Closed-form bounds for a C₁₄H₁₄ non-Kekulé diradical with one hexagon in the Hubbard model

The molecule is C₁₄H₁₄, with the SMILES [CH2]C=Cc1cc(C=C)cc(C([CH2])=C)c1. Its 14 carbons, numbered in that order, have one π orbital each, and the 14 bonds are 1–2–…–8, 9–10–11–12, 4–14, 6–9, 10–14 and 11–13. The Hamiltonian is H = −t Σ hᵢⱼ + U Σ nᵢ↑nᵢ↓, where hᵢⱼ = Σσ (c†ᵢσ cⱼσ + h.c.) hops along a bond. Here t = 1 and U = 2, so energies are in units of t.

We bracket E₀, the lowest energy of this finite lattice model with 14 π electrons, from the bond graph and its spectrum. Working figures are rounded, while bounds come from interval arithmetic.

Bounds are rounded outwards (lower ones down, upper ones up), and working figures to the nearest. Gaps and percentages come from the printed bounds.

The graph is bipartite, with the seven atoms 1, 3, 5, 7, 9, 11 and 14 on one sublattice and seven on the other, so by Lieb's theorem the ground state has spin 0. Its adjacency matrix A has two zero eigenvalues, and the others are ±x, where y = x² solves y⁶ − 14y⁵ + 73y⁴ − 179y³ + 213y² − 115y + 22 = 0. So x = 2.3196, 1.7988, 1.6757, 1.1816, 0.8660 and 0.6556. Dropping the repulsion gives E₀ ≥ −2Σx ≥ −16.995.

At half filling the repulsion equals Σ(nᵢ − 1)². Give each atom all of its repulsion and half of each hop. Its d neighbours act as one orbital with hopping √d/2, so that star's lowest energy is 0.5 − √(0.25 + d). With four of degree 1, six of degree 2 and four of degree 3, E₀ ≥ −4×0.6181 − 6×1.0000 − 4×1.3028 = −13.6836.

Langer and Mattis's bound splits H − 7 by spin, into two copies of Tσ + 0.5Σsᵢ(nᵢσ − ½), where Tσ is one spin's hopping and sᵢ = 2nᵢ,−σ − 1 = ±1 is conserved. With s the diagonal matrix of those signs, each is at least −½tr√(A² + 0.25 − 0.5(As + sA)). Changing sign on one sublattice reverses only the last term, so by concavity it can be dropped:
E₀ ≥ 7 − tr√(A² + 0.25) ≈ 7 − 2(2.3729 + 1.8670 + 1.7487 + 1.2830 + 1.0000 + 0.8245) − 2×0.5 = −12.1922, and the certified bound is E₀ ≥ −12.193.

Counting closed walks avoids the eigenvalues. From tr A² = 28, Jensen's inequality gives E₀ ≥ 7 − 14√(2 + 0.25) ≥ −14.000. The graph has 14 bonds, 18 two-bond paths, 21 three-bond paths, four three-armed stars and one 6-cycle, so tr A⁴ = 2×14 + 4×18 = 100 and tr A⁶ = 2×14 + 12×18 + 6×21 + 12×4 + 12×1 = 430. The Gauss rule with these moments of y = x² has nodes at the roots of 154y² − 805y + 510, 0.7376 and 4.4896, with weights 9.2897 and 4.7103. It can only overestimate √(y + 0.25), whose fourth derivative is negative, so E₀ ≥ −12.487, which recovers 84% of the 1.807 that Jensen lost.

For upper bounds, let the two spins fill the negative levels of −A with opposite staggered potentials ±Δ. At Δ = 0.4, with ω = √(x² + Δ²), each eigenvalue ±x contributes −x²/ω to the hopping energy and Δ/ω to the total staggered moment.

x | eigenvalues | ω | x²/ω | Δ/ω
2.3196 | 2 | 2.3538 | 2.2859 | 0.1699
1.7988 | 2 | 1.8427 | 1.7559 | 0.2171
1.6757 | 2 | 1.7228 | 1.6299 | 0.2322
1.1816 | 2 | 1.2475 | 1.1192 | 0.3206
0.8660 | 2 | 0.9539 | 0.7862 | 0.4193
0.6556 | 2 | 0.7680 | 0.5597 | 0.5208
0.0000 | 2 | 0.4000 | 0.0000 | 1.0000

The hopping energy is −16.2736, and the moment per atom is m = 0.41141. Each atom's double occupancy is (1 − mᵢ²)/4, and uneven moments only lower the total, so this spin-density wave's repulsion is at most 7(1 − m²) ≈ 5.8152, and E₀ ≤ −10.458. A self-consistent unrestricted determinant reaches −10.612, with |n↑ − n↓| = 0.69 (12, 13), 0.62 (1), 0.51 (3), 0.38 (8), 0.33 (5, 14), 0.31 (2, 9), 0.29 (11), 0.27 (7), 0.20 (10) and 0.19 (4, 6) on the atoms in brackets.

A product of singlets puts the six-electron ground state on the hexagon {4, 5, 6, 9, 10, 14} (at most −5.4094) and the two-electron one on 2–3, 7–8 and 11–13 (1 − √5 = −1.2361 each), and leaves one electron on each of atoms 1 and 12. The other five bonds average to zero, so E₀ ≤ −9.117.

With the unrestricted determinant, −12.193 ≤ E₀ ≤ −10.612, a gap of 15% of that state's binding energy from separate atoms. Redoing the closed-form constructions at other U gives:

U | E₀ ≥ | ≤ spin-density wave | ≤ product of singlets | gap to the best of these
0.5 | −15.574 | −15.288 | −12.571 | 1.9%
1 | −14.309 | −13.606 | −11.285 | 5.2%
4 | −9.204 | −6.400 | −6.153 | 44%
8 | −5.938 | −3.416 | −3.464 | 71%
16 | −3.327 | −1.739 | −1.798 | 85%